The vertical singlet–triplet gap of fluorenone, by partitioning

Fluorenone, C₁₃H₈O, has the SMILES O=C1c2ccccc2-c2ccccc12, whose order numbers its heavy atoms. It is held planar, with these (y, z) in Å and their images under y → −y: O1 (0, −3.05), C2 (0, −1.83), C3 (−1.19, −0.92), C4 (−2.54, −1.24), C5 (−3.47, −0.19), C6 (−3.03, 1.14), C7 (−1.67, 1.46), C8 (−0.74, 0.42). Hydrogens lie on the outer bisectors, with C–H = 1.09 Å. Ĥ is the Coulomb Hamiltonian of 8 of its 14 valence π electrons (86 electrons in all are frozen) in 8 orbitals: π₄² π₅² π₆² π₇² of Hartree–Fock (RHF) in 6-31G, and the lowest 4 of the 7 virtual π combinations closest to the STO-3G space. Its rounded integrals define a finite-basis problem, not the continuum one. Energies are in mEh, with totals counted from E(RHF) = −571.614 Eh. The Fock levels are π₄ −392 (19% each on C12 and C5), π₅ −355, π₆ −350 (14% each on C10 and C7), π₇ −305 (17% each on C12 and C5), π₈ 107 (19% on C2), π₉ 179 (16% each on C10 and C7), π₁₀ 220 (15% each on C11 and C6) and π₁₁ 268 (17% each on C12 and C5). Percentages are uncertified weights of orbitals on atoms and, below, of vectors in excitations i → a of the RHF determinant (only the largest are listed). The active orbitals are then relaxed to minimize the mean energy of the two states below (CASSCF), and keep their names.

Bound G = E(triplet) − E(singlet) between the lowest states of each spin in these orbitals (labels in C₂v), from growing sets of perturbatively selected configurations. Bounds are rounded outwards. Widths are taken from the printed bounds; other table entries, intermediate steps and diagnostics use unrounded values.

As an exception, the bounds on G come from the printed bounds on the two energies. The Ritz bound U is rounded up.

Each set starts from the heaviest configuration in its spin's lowest state, as found by an untimed diagonalization. The kept configurations give a Ritz bound U, with residual r. Replacing Ĥ's block among the others by anything smaller gives a lower bound, as a small Schur complement. Two choices are a flat floor q, and a scaled diagonal U + κ(D − U), with D each configuration's mean energy. The best q and κ are found from that whole block, and proved by Cholesky factorizations. For small r, the scaled bound is usually about U − e₂/κ, where e₂ = Σr²/(D − U) is the second-order correction.

The singlet (900 ¹A₁ states) starts from RHF's occupations. Its largest second-order terms are 4.55 (π₆ π₇ → π₁₀ π₁₁), 4.28 (π₄ π₅ → π₈ π₉) and 4.18 (π₄ π₇ → π₈ π₁₁). With a residual norm of 219.27 and q = 178, the flat bound is 89.37 − √(88.63² + 219.27²) ≈ −147.2.
kept | ms | U | ‖r‖ | q | flat bound | e₂ | κ | scaled bound | state that limits κ
1 | 230 | 0.8 | 219 | 178 | −147.2 | 74.6 | 0.37 | −129.3 | 9.4% π₇² → π₈ π₉
5 | 230 | −6.2 | 208 | 180 | −141.4 | 65.3 | 0.39 | −121.9 | 11% π₇² → π₈²
20 | 270 | −33.9 | 168 | 183 | −134.7 | 39.7 | 0.49 | −106.9 | 19% π₅ → π₈
79 | 200 | −68.3 | 81.7 | 188 | −107.2 | 5.46 | 0.53 | −80.4 | 20% π₅ → π₈
175 | 250 | −72.0 | 55.1 | 218 | −151.4 | 2.30 | 0.57 | −76.5 | 23% π₇ → π₁₀
405 | 450 | −74.24 | 22.1 | 272 | −76.04 | 0.338 | 0.65 | −74.81 | 7.9% π₅ π₆ π₇ → π₈ π₁₀²
With 175 kept, the scaled bound is 1.9 under the uncertified −74.607, and the flat one 77. Plain U − e₂ is no bound: with 1 kept it gives −73.8, above that −74.607.

The triplet (1184 ³B₂ states) starts from π₇ → π₈. Left outside is a state that is 25% π₆ → π₈, too low for a useful κ. With a residual norm of 191.83 and q = 111, the flat bound is 132.41 − √(21.41² + 191.83²) ≈ −60.7.
kept | ms | U | ‖r‖ | q | flat bound | e₂ | κ | scaled bound | state that limits κ
1 | 280 | 153.9 | 192 | 111 | −60.7 | – | – | – | 25% π₆ → π₈
8 | 480 | 123.1 | 179 | 146 | −46.7 | 50.6 | 0.11 | −24.8 | 57% π₆ → π₉
29 | 660 | 109.2 | 176 | 262 | −21.2 | 44.8 | 0.32 | 3.0 | 9.6% π₆ π₇ → π₈ π₁₀
86 | 470 | 82.8 | 116 | 302 | 18.2 | 17.2 | 0.41 | 38.2 | 6.5% π₅ π₆ → π₈ π₉
222 | 620 | 67.5 | 69.3 | 323 | 44.6 | 4.52 | 0.49 | 56.9 | 11% π₆² → π₉ π₁₀
535 | 920 | 62.9 | 33.0 | 391 | 58.7 | 0.867 | 0.60 | 61.2 | 5.0% π₅ π₆ π₇² → π₈² π₉²
With 222 kept, the scaled bound is 5.0 under the uncertified 61.862, and the flat one 17. Plain U − e₂ is no bound: with 8 kept it gives 72.5, above that 61.862. Ignoring the signs outside the kept 222, as Gershgorin's discs do, would cut κ from 0.49 to −0.77.

Factorizations show that no other symmetry of either spin in this space falls below its bound. Row by row, with the better lower bound, G lies in [−61.5, 283.2], [−18.6, 245.0], [36.9, 216.1], [106.5, 163.2], [128.9, 144.0] and [135.44, 137.71]. The last is [3.685, 3.748] eV, with a width of 1.7% of the uncertified |G| = 136.5 mEh. In this space the singlet is lower, as row 3 is the first to show.